Boundary terms in a cluster bound for the attractive Hubbard model on the square lattice at n = 1

Spin-½ electrons move on an infinite two-dimensional lattice. The bond vectors, in the lattice basis, are (1,0), (0,1). Each site has four bonds.

  H = −Σ_bonds t T_ij + Σ_sites (U/2) q_i²,

with T_ij = Σ_σ (c†_iσ c_jσ + h.c.) and q_i = n_i − 1. Here t = 1 and U = −6. There is n = 1 electron per site, and e is the ground-state energy per site.

Take the cluster 00 01 02 10 11, with sites numbered 1 to 5 in that order. Sites are named by position, so 10 is the site at (1,0). Which equalities between the means of equivalent operators raise its lower bound on e most, once the weights of H's own terms are optimized?

Bounds are rounded outwards (lower ones down, upper ones up). Gaps and percentages come from the printed numbers.

Averaging a ground state over the lattice's symmetries keeps its energy and gives equivalent terms equal means. So if a cluster operator h has the same total coefficient, for each type of term, as one cell of H, then e = ⟨h⟩, which is at least the lowest level λ of h over all sectors of particle number and Sᶻ. Particle–hole symmetry makes a chemical potential unnecessary. A cluster's means refer to the lowest state of h, or to a mixture if there are several. The cluster has the bonds 12 14 23 25 45. Equal weights give
  h = −0.4(T_12 + T_14 + T_23 + T_25 + T_45) − 0.6(q_1² + q_2² + q_3² + q_4² + q_5²),
and e ≥ −4.2435. The largest sector has 100 states. Some of the means that should agree are (uncertified)
  q_1² 0.804, q_2² 0.721, q_3² 0.804, q_4² 0.754, q_5² 0.804;
  T_12 0.662, T_14 1.030, T_23 1.394, T_25 0.662, T_45 1.030.
The optimized weights round to
  h = −1.08(T_12 + T_25)/2 − 0.68(T_14 + T_45)/2 − 0.24 T_23 − 0.78(q_1² + q_5²)/2 − 1.68 q_2² + 0.04 q_3² − 0.58 q_4².
With 0, 1, 2, … electrons the lowest levels are about −3.00, −3.24, −3.96, −4.02, −4.096, −4.095, −4.096, −4.02, −3.96, −3.24, −3.00. The proved minimum gives e ≥ −4.0965. A separate certificate, not shown, has less rounded coefficients, and its own minimum over all particle numbers gives −4.0964.

Upper bounds come from trial states. Uncorrelated sites, filled at random so as to minimize just the on-site terms, have energy −3. A BCS state (on-site pair amplitudes up to 0.41) gives e ≤ −3.5926. Separate strips holding 7/8 of the bonds, in matrix-product states of bond dimension 120, give e ≤ −3.5829. A gap is the distance from a lower bound to −3.5926, relative to the energy −3 + 3.5926 = 0.5926 gained over the uncorrelated sites.

If operators F and G are equivalent in the lattice, a multiple of F − G may be added to h, and the best one forces ⟨F⟩ = ⟨G⟩. We write P_ij = c†_i↑ c†_i↓ c_j↓ c_j↑ + h.c., X_ij = Σ_σ (c†_iσ c_jσ + h.c.)(n_i,−σ − ½), Y_ij = Σ_σ (c†_iσ c_jσ + h.c.)(n_i,−σ − n_j,−σ)² and R_kij = c†_k↑ c†_k↓ (c_i↓ c_j↑ + c_j↓ c_i↑) + h.c. For the five types of operator whose means disagree most, among simple ones on up to three orbitals, imposing just the most violated relation gives
  R_235 − R_415, with mean 0.368: e ≥ −4.0801;
  q_4 T_15 − q_2 T_35, with mean 0.368: e ≥ −4.0842;
  X_35 − X_51, with mean 0.154: e ≥ −4.0693;
  Y_14 − Y_23, with mean 0.112: e ≥ −4.0845;
  q_5² T_14 − q_5² T_23, with mean 0.104: e ≥ −4.0773.
Each step below makes such trials and keeps the best, reoptimizing all coefficients. An arrow is a translation, and ~ another symmetry.
step | F | G | their sites | ⟨F⟩, ⟨G⟩ before | both after | lower bound | its rise as a share of the starting gap
1 | X_35 | X_51 | 02 11 ~ 11 00 | −0.013, −0.167 | −0.119 | −4.0693 | 5.4%
2 | X_53 | X_15 | 11 02 ~ 00 11 | 0.013, −0.158 | −0.091 | −4.0503 | 3.8%
3 | R_235 | R_415 | 01 02 11 ~ 10 00 11 | 0.163, −0.038 | 0.089 | −4.0431 | 1.4%
4 | R_215 | R_524 | 01 00 11 ~ 11 01 10 | 0.180, 0.068 | 0.145 | −4.0378 | 1.1%
5 | q_3 T_24 | q_4 T_35 | 02 01 10 ~ 10 02 11 | 0.446, 0.343 | 0.396 | −4.0350 | 0.6%
6 | Y_14 | Y_45 | 00 10 ~ 10 11 | 0.716, 0.654 | 0.681 | −4.0316 | 0.7%
7 | Y_25 | Y_23 | 01 11 ~ 01 02 | 0.706, 0.664 | 0.679 | −4.0292 | 0.5%
8 | P_23 | P_14 | 01 02 ~ 00 10 | 0.390, 0.300 | 0.358 | −4.0266 | 0.5%
9 | q_1 T_24 | q_2 T_15 | 00 01 10 ~ 01 00 11 | −0.039, −0.107 | −0.087 | −4.0247 | 0.4%
10 | q_3² T_25 | q_5² T_23 | 02 01 11 ~ 11 01 02 | 0.711, 0.673 | 0.685 | −4.0229 | 0.4%
11 | R_235 | R_124 | 01 02 11 → 00 01 10 | 0.120, 0.082 | 0.112 | −4.0218 | 0.2%
12 | q_5 T_24 | q_2 T_35 | 11 01 10 ~ 01 02 11 | −0.059, −0.109 | −0.086 | −4.0213 | 0.1%
13 | R_435 | R_324 | 10 02 11 ~ 02 01 10 | −0.360, −0.397 | −0.388 | −4.0205 | 0.2%
14 | X_31 | X_13 | 02 00 ~ 00 02 | 0.065, 0.037 | 0.049 | −4.0198 | 0.1%
15 | R_524 | R_124 | 11 01 10 ~ 00 01 10 | 0.118, 0.096 | 0.104 | −4.0192 | 0.1%

At step 2 the largest mismatch, 0.274 between R_235 and R_415, would have gained 0.0052, against 0.0190 for the one kept.

Optimizing the weights of H's terms imposes 8 relations and gives −4.0964. Whole families, with S_i the spin at i and S_ij = ½ c†_i σ c_j + h.c. (σ being the Pauli matrices), add to that:
family | more relations | lower bound | share of that gap closed
+ q_k² S_i·S_j | 18 | −4.0431 | 11%
+ X_ij | 6 | −4.0475 | 10%
+ q_k² T_ij | 12 | −4.0587 | 7.5%
+ S_i·S_j | 6 | −4.0600 | 7.2%
+ S_k·S_ij | 6 | −4.0636 | 6.5%
+ R_kij | 6 | −4.0674 | 5.8%
+ q_k T_ij | 6 | −4.0731 | 4.6%
+ q_i² q_j² | 6 | −4.0769 | 3.9%
+ Y_ij | 4 | −4.0818 | 2.9%
+ P_ij | 6 | −4.0881 | 1.6%
+ q_i q_j | 6 | −4.0940 | 0.5%
+ the families on up to two orbitals together | 34 | −4.0282 | 14%
+ the families on up to three orbitals together | 82 | −4.0011 | 19%
The first eight families' largest mismatches at the optimized weights are q_5² S_2·S_3 −0.035 against q_1² S_4·S_5 −0.058; X_35 −0.013 against X_15 −0.167; q_5² T_14 0.764 against q_5² T_23 0.660; S_2·S_4 −0.008 against S_1·S_5 −0.029; S_2·S_35 −0.097 against S_1·S_24 −0.125; R_235 0.336 against R_415 −0.032; q_4 T_15 0.032 against q_2 T_35 −0.336; q_1² q_4² 0.683 against q_2² q_3² 0.661.
The last row took 5 s from a warm start, and the 15 chosen relations reach 81% of its gain over their starting point.

The gap 0.4085 of the best bound splits among the terms of H by the difference of their uncertified means:
term | coefficient per site | mean in the bound | in the best trial state | part of the gap
q_i² | −3 | 0.783 | 0.842 | −0.177
T_ij | −2 | 0.826 | 0.533 | 0.586

Result: −4.0011 ≤ e ≤ −3.5926, a gap of 69%. The lower bound comes from adding the families on up to three orbitals together, by a separate certificate that is not shown.